Ground-state bootstrap of two coupled Kerr oscillators with three-photon driving

Bosonic modes a and b have, with no cut-off on the number of quanta,
  H = a†²a² − a†a − 0.5(a†³ + a³) + b†²b² − b†b − 0.5(b†³ + b³) − 0.5(a†²b + b†a²).
Bound its lowest eigenvalue E₀ on both sides.

Bounds, including derived ones, are rounded outwards (lower ones down, upper ones up). Widths and growth factors come from the printed numbers, and keep two significant digits.

H conserves a†a − b†b modulo 3. Means are taken in a ground state, averaged over all phase rotations that fix H and complex conjugation, so they are real. The equations of motion are
  [a, H] = 2a†a² − 1.5a†² − a†b − a
  [b, H] = 2b†b² − 0.5a² − 1.5b†² − b
Stationarity, ⟨[O, H]⟩ = 0, gives
  O = ab: 2⟨a†a²b⟩ + 2⟨b†ab²⟩ − 0.5⟨a³⟩ − 1.5⟨b†a²⟩ − 2.5⟨b†²a⟩ − 2⟨ab⟩ = 0
  O = a³: 6⟨a†a⁴⟩ − 4.5⟨a†²a²⟩ − 3⟨a†a²b⟩ + 3⟨a³⟩ − 9⟨a†a⟩ − 3⟨ab⟩ − 3 = 0
  O = b³: 6⟨b†b⁴⟩ − 1.5⟨a²b²⟩ − 4.5⟨b†²b²⟩ + 3⟨b³⟩ − 9⟨b†b⟩ − 3 = 0
  O = b†a²: 4⟨a†b†a³⟩ − 2⟨b†²a²b⟩ + 0.5⟨a†²a²⟩ − 3⟨a†a²b⟩ + 1.5⟨a²b²⟩ − 2⟨a†b†ab⟩ + ⟨b†a²⟩ − 3⟨ab⟩ − ⟨b†b⟩ = 0
No operator lowers the ground energy, so ⟨O†[H, O]⟩ ≥ 0:
  O = a: −2⟨a†²a²⟩ + 1.5⟨a³⟩ + ⟨b†a²⟩ + ⟨a†a⟩ ≥ 0
  O = a†: 2⟨a†²a²⟩ − 1.5⟨a³⟩ − ⟨b†a²⟩ + 3⟨a†a⟩ − 1 ≥ 0
  O = b: −2⟨b†²b²⟩ + 0.5⟨b†a²⟩ + 1.5⟨b³⟩ + ⟨b†b⟩ ≥ 0
  O = b†: 2⟨b†²b²⟩ − 0.5⟨b†a²⟩ − 1.5⟨b³⟩ + 3⟨b†b⟩ − 1 ≥ 0
  O = a†a: 4.5⟨a³⟩ + 2⟨b†a²⟩ ≥ 0
  O = a†b: 2⟨a†²b†a²b⟩ − 2⟨a†b†²ab²⟩ + 0.5⟨a†b†a³⟩ − 1.5⟨b†a³b⟩ − ⟨b†²a²b⟩ + 1.5⟨a†ab³⟩ + 4⟨a†b†ab⟩ − 2⟨b†²b²⟩ + 0.5⟨b†a²⟩ + 1.5⟨b³⟩ ≥ 0

For a short certificate, H equals −7.3 + Σ v†Gv, where the positive pivots of G's Gaussian elimination show that it is a sum of squares:
  v = (ab, b†b, a†a, 1), G = [0.0514, 0.129, 0, −0.4478; 0.129, 0.356, −0.0395, −1.0888; 0, −0.0395, 0.316, −0.855; −0.4478, −1.0888, −0.855, 6.536], pivots ≈ 0.051, 0.032, 0.27, 0.13
    v†Gv = 0.316a†²a² − 0.0276a†b†ab + 0.129(a†b†²b + b†ab²) + 0.356b†²b² − 1.394a†a − 0.4478(a†b† + ab) − 1.8216b†b + 6.536
  v = (a², b, a†), G = [0.684, −0.5182, −0.5; −0.5182, 0.4, 0.374; −0.5, 0.374, 0.37], pivots ≈ 0.68, 0.0074, 0.0014
    v†Gv = 0.684a†²a² − 0.5(a†³ + a³) − 0.5182(a†²b + b†a²) + 0.37a†a + 0.374(a†b† + ab) + 0.4b†b + 0.37
  v = (b², a†b, a, b†), G = [0.644, −0.129, −0.1, −0.5; −0.129, 0.0276, 0.0182, 0.1; −0.1, 0.0182, 0.024, 0.0738; −0.5, 0.1, 0.0738, 0.394], pivots ≈ 0.64, 0.0018, 0.0066, 0.0033
    v†Gv = 0.0276a†b†ab − 0.129(a†b†²b + b†ab²) + 0.644b†²b² + 0.0182(a†²b + b†a²) − 0.5(b†³ + b³) + 0.024a†a + 0.0738(a†b† + ab) + 0.4216b†b + 0.394
So E₀ ≥ −7.3.

By themselves, squares O†O with O above degree 2 add nothing, since their leading terms can't cancel. They count in the rows that impose both ⟨O†O⟩ ≥ 0 and ⟨O†[H, O]⟩ ≥ 0. The table has the least and greatest ⟨H⟩ that the constraints allow, for all O up to a degree, from exactly checked semidefinite duals. The width between them is relative to 0.302, the best upper bound's gain over the best coherent state, whose energy is about −4.582.

constraints | free moments | lower | upper | width | seconds
squares only | 13 | −6.869 | none | — | 0.03
both, degree 2 | 22 | −6.869 | −0.735 | 20 | 0.09
both, degree 3 | 53 | −5.197 | −1.325 | 13 | 0.3
both, degree 4 | 97 | −4.8909 | −2.955 | 6.4 | 2
both, degree 5 | 147 | −4.8844410 | −4.734 | 0.50 | 12
both, degree 6 | 229 | −4.884436846 | −4.8752 | 0.031 | 100

A trial state with 30 oscillator states a mode gives E₀ ≤ −4.884436845. With constraints left out at degree 4, each bound's distance from the opposite end of the best interval, [−4.884436846, −4.884436845], grows by the factor in brackets:

restriction | lower | upper
O above degree 2 only annihilates | −6.478 (×250) | −1.111 (×2.0)
O above degree 2 has at most one creation operator | −5.315 (×67) | −1.925 (×1.5)
no O above degree 2 mixes modes | −5.135 (×39) | −1.734 (×1.6)
⟨O†[H, O]⟩ ≥ 0 only to degree 3, stationarity kept | −4.8928 (×1.3) | −2.486 (×1.2)
⟨O†O⟩ only to degree 3 | −5.131 (×38) | −1.777 (×1.6)

With ⟨H⟩ at most the trial state's energy, the constraints bound other means, beside uncertified values.

mean of | certified at degree 4 | an optimum with squares only
a†a | [2.189, 2.255] | 2.90
b†b | [1.873, 1.940] | 2.51
a†²a² | [4.95, 5.17] | 5.95
a†b† + ab | [3.89, 4.03] | 4.12
a†b†ab | [4.26, 4.40] | 7.71

The best coherent state, rounded to a = 1.5 and b = 1.4, gives E₀ ≤ −4.574. The ratio ⟨a†²a²⟩/⟨a†a⟩² is in [0.97, 1.08], which doesn't decide between bunching and antibunching.